NH₃⁹⁺ as a square, lowest π state: a lower bound from the local energy of a combination of Slater functions

An electron moves around these fixed nuclei, with positions (x, y, z) in bohr:
  1: charge 7 at (0.01, 0.01, 0)
  2: charge 1 at (−1.59, 0.01, 0)
  3: charge 1 at (−1.59, −1.59, 0)
  4: charge 1 at (0.01, −1.59, 0)
E is the lowest level that is odd in z. In atomic units, without the constant repulsion between the nuclei, H = −∇²/2 + V, where V is the sum over the nuclei of −(charge)/(distance from the nucleus). The lowest such state is χ = z times a positive function, as it has no nodes beyond those that its symmetry forces. Since ∇²χ = 0, ∇²(χf) = χΔf, where Δf = ∇²f + 2∇χ·∇f/χ.
A variational calculation with many Gaussians gives E ≈ −7.761 (computed). The task is to prove a lower bound without a basis set.

Terms that are alike share a coefficient, and are written as sums:
  Σ is over all the nuclei
  Σ_A is over nucleus 1
  Σ_B is over nuclei 2 and 4
  Σ_C is over nucleus 3
  Σ_K is over the pairs (1, 2) and (1, 4), 1.6 apart
  Σ_L is over the pairs (2, 3) and (4, 3), 1.6 apart
  Σ_M is over the pair (1, 3), 2.3 apart
  Σ_N is over the pair (2, 4), 2.3 apart
  Σ_T is over the triples (1, 2, 3) and (1, 4, 3)
Inside a sum, a, b and d are the electron's distances from the first, second and third nucleus. So |∇a| = 1 and Δa = 4/a, and c = ∇a·∇b is the cosine of the angle between the directions to the two nuclei. Also r² = x² + y² + z².

For a positive function P, which may have cusps but no kink across a surface, the local energy of φ = χP is
  W = Hφ/φ = V − ΔP/(2P).
For any state ψ of this symmetry, integration by parts gives ⟨ψ|H − W|ψ⟩ = ∫|∇ψ − ψ∇φ/φ|²/2 ≥ 0, so E ≥ inf W (Barta's inequality). If P is a linear combination of fixed functions, W ≥ a given bound is one linear constraint on the coefficients for each point, so the best bound comes from linear programs, and needs no integrals. Only a few constraints are active. Adding a multiple of f to P changes W at the rate ((V − W)f − Δf/2)/P. The sum of these rates, weighted by the active constraints' Lagrange multipliers, is the rate at which the best bound starts to change, so it gives the coefficient's sign. The exception is an f that outgrows P far away, as a negative coefficient would then make P negative. Limits are for ε → 0⁺. Where W diverges, the constraint is that its leading coefficient is not negative, and the rates are those of that coefficient. The rates use the printed coefficients. Multipliers and optimized values are only computed. The multipliers add up to 1, apart from those where W diverges, and negligible ones are left out. “Proved” means that P > 0 and W ≥ the bound were verified for all configurations by interval arithmetic on boxes, with 1/r as a coordinate far away, and with each pole bounded through its coefficient. Proved bounds are rounded down, and the gaps and their percentages come from the bounds and E as printed.

Far away, W tends to −k²/2 if P falls off as exp(−kr), so the bound can only approach E if k ≤ √(−2E) ≈ 3.94. Start with equal orbitals on all the nuclei, P = Σ(exp(−3.3a)). At a nucleus, W has a pole with coefficient 6.6/P minus the charge. For one nucleus of each kind:
  nucleus 1: P ≈ 1.011, coefficient −0.472
  nucleus 2: P ≈ 1.011, coefficient 5.528
  nucleus 3: P ≈ 1.011, coefficient 5.528
A negative pole leaves W unbounded below, so this gives no bound.

Each new term comes from a scan of simple ones, with exponents and constants sized from the variational calculation. Every candidate in turn is added, with all the coefficients roughly optimized, and is set aside if that fails or makes them very large. One of the rest is picked by how close its bound comes to the computed E, with a penalty for a long formula. The other candidates shown are sampled afterwards, favouring those that gain, but leaving out any that beat it or nearly tie. Pairs of the candidates shown are tried too, though some may be skipped. A pair is kept only if it looks clearly better than those tried that include the term picked and have no tiny coefficient. The search also tries dropping a term that it added earlier. These tries are reported only when they are adopted.

Round 1. About 130 candidates are tried for a term βf, including these:
  f = Σ_A(exp(−6a)), Δf = Σ_A((36 − 24/a) exp(−6a)).
  f = Σ_K(exp(−3.3a − 1.65b)), Δf = Σ_K((−13.2/a − 6.6/b + 2.7225(5 + 4c)) exp(−3.3a − 1.65b)).
  f = Σ_L((b − a) exp(−3.3b)), Δf = Σ_L((−4/a + 4/b − 13.2(b − a)/b + 6.6(c − 1) + 10.89(b − a)) exp(−3.3b)).
  f = z² exp(−3.3√(0.3 + r²))/(0.3 + r²), Δf = (6/(0.3 + r²) − 29.7z²/((0.3 + r²)√(0.3 + r²)) − 18z²/(0.3 + r²)² + 10.89r²z²/(0.3 + r²)² + 16.5r²z²/((0.3 + r²)²√(0.3 + r²)) + 8r²z²/(0.3 + r²)³) exp(−3.3√(0.3 + r²)).
  f = Σ_A(exp(−3.3a)/(0.5 + a)), Δf = Σ_A((−13.2/(a(0.5 + a)) + 10.89/(0.5 + a) − 4/(a(0.5 + a)²) + 6.6/(0.5 + a)² + 2/(0.5 + a)³) exp(−3.3a)).
  f = Σ_K(ab exp(−3a − 3b)), Δf = Σ_K((4a/b + 4b/a − 6a(3 + c) − 6b(3 + c) + 2c + 18ab(1 + c)) exp(−3a − 3b)).
With all the coefficients optimized again:
  f | best β | bound
  Σ_A(exp(−6a)) | 0.096 | −9.6
  Σ_K(exp(−3.3a − 1.65b)) | no bound
  Σ_L((b − a) exp(−3.3b)) | no bound
  z² exp(−3.3√(0.3 + r²))/(0.3 + r²) | no bound
  Σ_A(exp(−3.3a)/(0.5 + a)) | 1.6 | −9.5
  Σ_K(ab exp(−3a − 3b)) | −9.0 | −12.7
Keep Σ_A(exp(−3.3a)/(0.5 + a)), so that P = Σ(exp(−3.3a)) + β Σ_A(exp(−3.3a)/(0.5 + a)).
With β = 2, E ≥ −9.51 is proved, which leaves a gap of 1.7 to the computed E.
At the optimum, the active constraint is:
  (1) (−0.5, −0.5, 0), 0.72 from nucleus 1: multiplier 1

Round 2. About 130 candidates are tried for a term γf, including these:
  f = Σ_A(a² exp(−10a)), Δf = Σ_A((10 − 80a + 100a²) exp(−10a)).
  f = Σ_M(exp(−3.3a − 1.65b)), Δf = Σ_M((−13.2/a − 6.6/b + 2.7225(5 + 4c)) exp(−3.3a − 1.65b)).
  f = Σ_B(exp(−6a)), Δf = Σ_B((36 − 24/a) exp(−6a)).
  f = Σ_B(exp(−3.3a)/(2 + a)), Δf = Σ_B((−13.2/(a(2 + a)) + 10.89/(2 + a) − 4/(a(2 + a)²) + 6.6/(2 + a)² + 2/(2 + a)³) exp(−3.3a)).
  f = Σ_K((b − a) exp(−3.3b)), Δf = Σ_K((−4/a + 4/b − 13.2(b − a)/b + 6.6(c − 1) + 10.89(b − a)) exp(−3.3b)).
  f = Σ_K(exp(−3.3a − 1.65b)).
One more from the sample is left out, because its weighted sum of rates is unreliable.
With all the coefficients optimized again:
  f | rate at (1) | best γ | bound
  Σ_A(a² exp(−10a)) | −0.0089 | −100 | −9.18
  Σ_M(exp(−3.3a − 1.65b)) | 0.19 | 14 | −8.65
  Σ_B(exp(−6a)) | −0.054 | −0.51 | −9.46
  Σ_B(exp(−3.3a)/(2 + a)) | −0.13 | −1.7 | −9.04
  Σ_K((b − a) exp(−3.3b)) | 0.57 | 0.51 | −9.18
  Σ_K(exp(−3.3a − 1.65b)) | 0.39 | 3.4 | −8.45
Keep Σ_K(exp(−3.3a − 1.65b)), so that P = Σ(exp(−3.3a)) + β Σ_A(exp(−3.3a)/(0.5 + a)) + γ Σ_K(exp(−3.3a − 1.65b)).
With γ = 3 and β = 0.4, E ≥ −8.47 is proved, which leaves a gap of 0.71.
At the optimum, the active constraints are:
  (1) (−0.5, −0.5, 0.7), 1.0 from nucleus 1: multiplier 0.76
  (2) (0.3, 0.3, 0.2), 0.46 from nucleus 1: multiplier 0.24

Round 3. So far k = 3.3. Try other values in P = Σ(exp(−ka)) + β Σ_A(exp(−ka)/(0.5 + a)) + γ Σ_K(exp(−ka − 0.5kb)), optimizing the coefficients for each:
  k = 2.8: set aside (meaning that the optimization failed, or made a coefficient far larger)
  k = 3.1: −8.37
  k = 3.3: −8.45
  k = 3.4: −8.58
  k = 3.7: −9.16
  k = 3.9: −9.61
Keep k = 3.1, so that P = Σ(exp(−3.1a)) + β Σ_A(exp(−3.1a)/(0.5 + a)) + γ Σ_K(exp(−3.1a − 1.55b)).
With γ = 4 and β = 2, E ≥ −8.38 is proved, which leaves a gap of 0.62.
At the optimum, the active constraint is:
  (1) (−0.1, 0, 0.6), 0.61 from nucleus 1: multiplier 1

Round 4. About 130 candidates are tried for a term δf, including these:
  f = Σ_T(exp(−1.1a − 1.1b − 1.1d)).
  f = Σ_C(exp(−3.1a)), Δf = Σ_C((9.61 − 12.4/a) exp(−3.1a)).
  f = Σ_T((a + b + d) exp(−1.1a − 1.1b − 1.1d)).
  f = Σ_K(exp(−1.55a − 1.55b)/(a + b)), Δf = Σ_K((−6.2/(a(a + b)) − 6.2/(b(a + b)) + 4.805(1 + c)/(a + b) − 4/(a(a + b)²) − 4/(b(a + b)²) + 6.2(1 + c)/(a + b)² + 4(1 + c)/(a + b)³) exp(−1.55a − 1.55b)).
  f = Σ_A(exp(−6a)).
  f = Σ_C(exp(−6a)), Δf = Σ_C((36 − 24/a) exp(−6a)).
  f = Σ_A(a³ exp(−3.1a)), Δf = Σ_A((18a − 31a² + 9.61a³) exp(−3.1a)). It outgrows P far away, so δ ≥ 0.
With all the coefficients optimized again:
  f | rate at (1) | best δ | bound
  Σ_T(exp(−1.1a − 1.1b − 1.1d)) | −0.052 | −0.16 | −8.36
  Σ_C(exp(−3.1a)) | −0.012 | −1.0 | −8.36
  Σ_T((a + b + d) exp(−1.1a − 1.1b − 1.1d)) | −0.23 | −0.061 | −8.36
  Σ_K(exp(−1.55a − 1.55b)/(a + b)) | −0.054 | −0.63 | −8.34
  Σ_A(exp(−6a)) | −0.15 | −5.5 | −8.13
  Σ_C(exp(−6a)) | −0.000043 | no gain (meaning under about 1% of what is left to gain)
  Σ_A(a³ exp(−3.1a)) | −0.54 | no gain
Keep Σ_A(exp(−6a)), so that P = Σ(exp(−3.1a)) + β Σ_A(exp(−3.1a)/(0.5 + a)) + γ Σ_K(exp(−3.1a − 1.55b)) + δ Σ_A(exp(−6a)).
With δ = −5, γ = 9 and β = 6.5, E ≥ −8.15 is proved, which leaves a gap of 0.39.
At the optimum, the active constraints are:
  (1) (−0.6, −0.6, 0.8), 1.2 from nucleus 1: multiplier 0.81
  (2) (0.2, 0.2, 0.1), 0.29 from nucleus 1: multiplier 0.19

Round 5. About 130 candidates are tried for a term ηf, including these:
  f = Σ_K(exp(−3.1b)/(0.5 + a)), Δf = Σ_K((−12.4/(b(0.5 + a)) + 9.61/(0.5 + a) − 4/(a(0.5 + a)²) + 6.2c/(0.5 + a)² + 2/(0.5 + a)³) exp(−3.1b)).
  f = Σ_C(a exp(−3.1a)), Δf = Σ_C((4/a − 18.6 + 9.61a) exp(−3.1a)). It outgrows P far away, so η ≥ 0.
  f = Σ_N((a − b)² exp(−1.55a − 1.55b)), Δf = Σ_N((8(a − b)/a − 6.2(a − b)²/a − 8(a − b)/b − 6.2(a − b)²/b + 4(1 − c) + 4.805(1 + c)(a − b)²) exp(−1.55a − 1.55b)).
  f = Σ_K(exp(−3.1b)/(2 + a)), Δf = Σ_K((−12.4/(b(2 + a)) + 9.61/(2 + a) − 4/(a(2 + a)²) + 6.2c/(2 + a)² + 2/(2 + a)³) exp(−3.1b)).
  f = Σ_B(exp(−3.1a)), Δf = Σ_B((9.61 − 12.4/a) exp(−3.1a)).
  f = Σ_N(b exp(−3.1a) + a exp(−3.1b)), Δf = Σ_N((4/b − 12.4b/a + 9.61b − 6.2c) exp(−3.1a) + (4/a − 12.4a/b + 9.61a − 6.2c) exp(−3.1b)). It outgrows P far away, so η ≥ 0.
With all the coefficients optimized again:
  f | rates at (1), (2) | weighted sum | best η | bound
  Σ_K(exp(−3.1b)/(0.5 + a)) | −0.0047, −0.042 | −0.012 | no gain
  Σ_C(a exp(−3.1a)) | 0.018, −0.0056 | 0.014 | 2.6 | −8.12
  Σ_N((a − b)² exp(−1.55a − 1.55b)) | −0.16, −0.0017 | −0.13 | −3.3 | −7.95
  Σ_K(exp(−3.1b)/(2 + a)) | −0.0027, −0.017 | −0.0054 | no gain
  Σ_B(exp(−3.1a)) | −0.033, −0.043 | −0.035 | −1.0 | −8.10
  Σ_N(b exp(−3.1a) + a exp(−3.1b)) | −0.33, −0.078 | −0.28 | no gain
Keep Σ_N((a − b)² exp(−1.55a − 1.55b)), so that P = Σ(exp(−3.1a)) + β Σ_A(exp(−3.1a)/(0.5 + a)) + γ Σ_K(exp(−3.1a − 1.55b)) + δ Σ_A(exp(−6a)) + η Σ_N((a − b)² exp(−1.55a − 1.55b)).
With η = −3.3, δ = −9, γ = 7 and β = 10.34, E ≥ −7.96 is proved, which leaves a gap of 0.20.
At the optimum, the active constraints are:
  (1) (−0.3, −0.3, 0.7), 0.83 from nucleus 1: multiplier 0.63
  (2) (0.1, 0.1, 0.3), 0.33 from nucleus 1: multiplier 0.33
  (3) (−1.2, −0.2, 0.8), 0.91 from nucleus 2: multiplier 0.04

Round 6. About 130 candidates are tried for a term ζf, including these:
  f = Σ_K(a exp(−3.1b)), Δf = Σ_K((4/a − 12.4a/b + 9.61a − 6.2c) exp(−3.1b)). It outgrows P far away, so ζ ≥ 0.
  f = Σ_L(b² exp(−3.1a)), Δf = Σ_L((10 − 12.4b²/a + 9.61b² − 12.4bc) exp(−3.1a)). It outgrows P far away, so ζ ≥ 0.
  f = Σ_M((a − b) exp(−3.1a)), Δf = Σ_M((4/a − 12.4(a − b)/a − 4/b + 6.2(c − 1) + 9.61(a − b)) exp(−3.1a)).
One more from the sample is left out, because its weighted sum of rates is unreliable.
With all the coefficients optimized again:
  f | rates at (1), (2), (3) | weighted sum | best ζ | bound
  Σ_K(a exp(−3.1b)) | −0.115, −0.0243, 1.83 | −0.0073 | no gain
  Σ_L(b² exp(−3.1a)) | −0.24, −0.21, 3.4 | −0.085 | no gain
  Σ_M((a − b) exp(−3.1a)) | 0.20, −0.17, 0.29 | 0.082 | 0.46 | −7.913
Keep Σ_M((a − b) exp(−3.1a)), so that P = Σ(exp(−3.1a)) + β Σ_A(exp(−3.1a)/(0.5 + a)) + γ Σ_K(exp(−3.1a − 1.55b)) + δ Σ_A(exp(−6a)) + η Σ_N((a − b)² exp(−1.55a − 1.55b)) + ζ Σ_M((a − b) exp(−3.1a)).
With ζ = 0.46, η = −3, δ = −10, γ = 4 and β = 11.5, E ≥ −7.918 is proved, which leaves a gap of 0.16.
At the optimum, the active constraints are:
  (1) (−0.3, −0.3, 0.6), 0.74 from nucleus 1: multiplier 0.52
  (2) (0.1, 0.1, 0.3), 0.33 from nucleus 1: multiplier 0.42
  (3) (−0.1, −1.1, 0.7), 0.86 from nucleus 4: multiplier 0.06

Round 7. About 120 candidates are tried for a term κf, including these:
  f = Σ_K(ab exp(−1.55a − 1.55b)), Δf = Σ_K((4a/b + 4b/a − 3.1a(3 + c) − 3.1b(3 + c) + 2c + 4.805ab(1 + c)) exp(−1.55a − 1.55b)). It outgrows P far away, so κ ≥ 0.
  f = Σ_A(a² exp(−10a)).
  f = Σ_K((a + b) exp(−1.55a − 1.55b)), Δf = Σ_K((4/a − 6.2(a + b)/a + 4/b − 6.2(a + b)/b − 6.2(1 + c) + 4.805(1 + c)(a + b)) exp(−1.55a − 1.55b)). It outgrows P far away, so κ ≥ 0.
  f = Σ_B(a² exp(−3.1a)), Δf = Σ_B((10 − 24.8a + 9.61a²) exp(−3.1a)). It outgrows P far away, so κ ≥ 0.
The rates are left out, because not all their weighted sums are reliable.
With all the coefficients optimized again:
  f | best κ | bound
  Σ_K(ab exp(−1.55a − 1.55b)) | 0.17 | −7.888
  Σ_A(a² exp(−10a)) | 10 | −7.898
  Σ_K((a + b) exp(−1.55a − 1.55b)) | 0.27 | −7.883
  Σ_B(a² exp(−3.1a)) | 0.20 | −7.888
Keep Σ_K((a + b) exp(−1.55a − 1.55b)), so that P = Σ(exp(−3.1a)) + β Σ_A(exp(−3.1a)/(0.5 + a)) + γ Σ_K(exp(−3.1a − 1.55b)) + δ Σ_A(exp(−6a)) + η Σ_N((a − b)² exp(−1.55a − 1.55b)) + ζ Σ_M((a − b) exp(−3.1a)) + κ Σ_K((a + b) exp(−1.55a − 1.55b)).
With κ = 0.3, ζ = 3, η = −3, δ = −40, γ = 9 and β = 46.4, E ≥ −7.887 is proved, which leaves a gap of 0.13.

In all, P = Σ(exp(−3.1a)) + 46.4 Σ_A(exp(−3.1a)/(0.5 + a)) + 9 Σ_K(exp(−3.1a − 1.55b)) − 40 Σ_A(exp(−6a)) − 3 Σ_N((a − b)² exp(−1.55a − 1.55b)) + 3 Σ_M((a − b) exp(−3.1a)) + 0.3 Σ_K((a + b) exp(−1.55a − 1.55b))
gives E ≥ −7.887. The gap is 1.6% of the binding energy, −E.